Two electrons in a prolate quantum dot

Two electrons in a trap with frequencies 1.5, 1.5 and 1 have the relative Hamiltonian H = p² + ¼[2.25(x² + y²) + z²] + λ/r on ℝ³, in oscillator units, with λ = 2. E₁ ≤ E₂ ≤ … are its triplet levels that are odd in z, with angular momentum 0 about that axis.

Bounds, including ρ, are rounded outwards (lower ones down, upper ones up). Gaps come from the printed numbers.

At λ = 0, the levels (i + ½) + 1.5(j + 1), with i odd and j = 0, 2, …, begin with 3 at (1, 0), 5 at (3, 0), 6 at (1, 2), 7 at (5, 0) and 8 at (3, 2). The tangent 2/r ≥ 3/2.27 − r²/2.27³ takes 0.3420 off each squared trap frequency, leaving modes 0.8112 and 1.3813. So E₁ ≥ 3.919 from 1.3216 + 1.5 × 0.8112 + 1 × 1.3813 and E₂ ≥ 5.542 from 1.3216 + 3.5 × 0.8112 + 1 × 1.3813.

Trial functions are rᵏ Y(l, m = 0) exp(−0.3r²), with θ the angle from the z axis and |l| ≤ k ≤ D. H sends rᵏ to [l(l + 1) − k(k + 1)]rᵏ⁻² + λrᵏ⁻¹ + (1.2k + 1.8)rᵏ + (0.2025 − 0.3125 cos²θ)rᵏ⁺², and between l = 1, 3 and 5, cos²θ has diagonal 3/5, 23/45, 59/117 and couplings √(12/175) and √(400/6237).

Levels rise with λ, and if Eₙ₊₁ ≥ ρ, a state with mean η < ρ and variance σ² proves Eₙ ≥ η − σ²/(ρ − η). So start from E₅ ≥ 8, and raise λ while the Ritz value of E₄ (D = 28) stays under that.
λ | Ritz values just below η | η − σ²/(ρ − η) | from here on
2 | 4.08, 5.89, 6.88 | 7.7921 − (2.5×10⁻¹⁷)/(8 − 7.7921) | E₄ ≥ 7.792

At λ = 2, take ρ = 7.792. On the lowest three Ritz vectors, each negative eigenvalue μ of H − ρ against (H − ρ)² gives one of Lehmann's lower bounds ρ + 1/μ, from E₃ down. E₁'s gap is relative to its Coulomb shift 1.08.
D | functions | E₃ | E₂ | E₁ | σ² for E₁ | gap | time
4 | 6 | [6.68, 6.99] | [5.82, 6.01] | [4.0767, 4.0829] | 0.019 | 0.57% | 7 ms
6 | 12 | [6.862, 6.889] | [5.879, 5.901] | [4.07843, 4.07867] | 0.00084 | 0.022% | 8 ms
8 | 20 | [6.8818, 6.8834] | [5.8917, 5.8931] | [4.0785387, 4.0785455] | 2.5×10⁻⁵ | 0.00063% | 10 ms
12 | 42 | [6.8831212, 6.8831229] | [5.8926893, 5.8926909] | [4.078542770, 4.078542774] | 1.2×10⁻⁸ | 3.7×10⁻⁷% | 20 ms
For E₁ alone, ρ = 5.542 would have served too. E₁'s trial state has weights 0.9576, 0.0414, 0.0010 in l = 1, 3, 5, and under 0.0001 in each other l.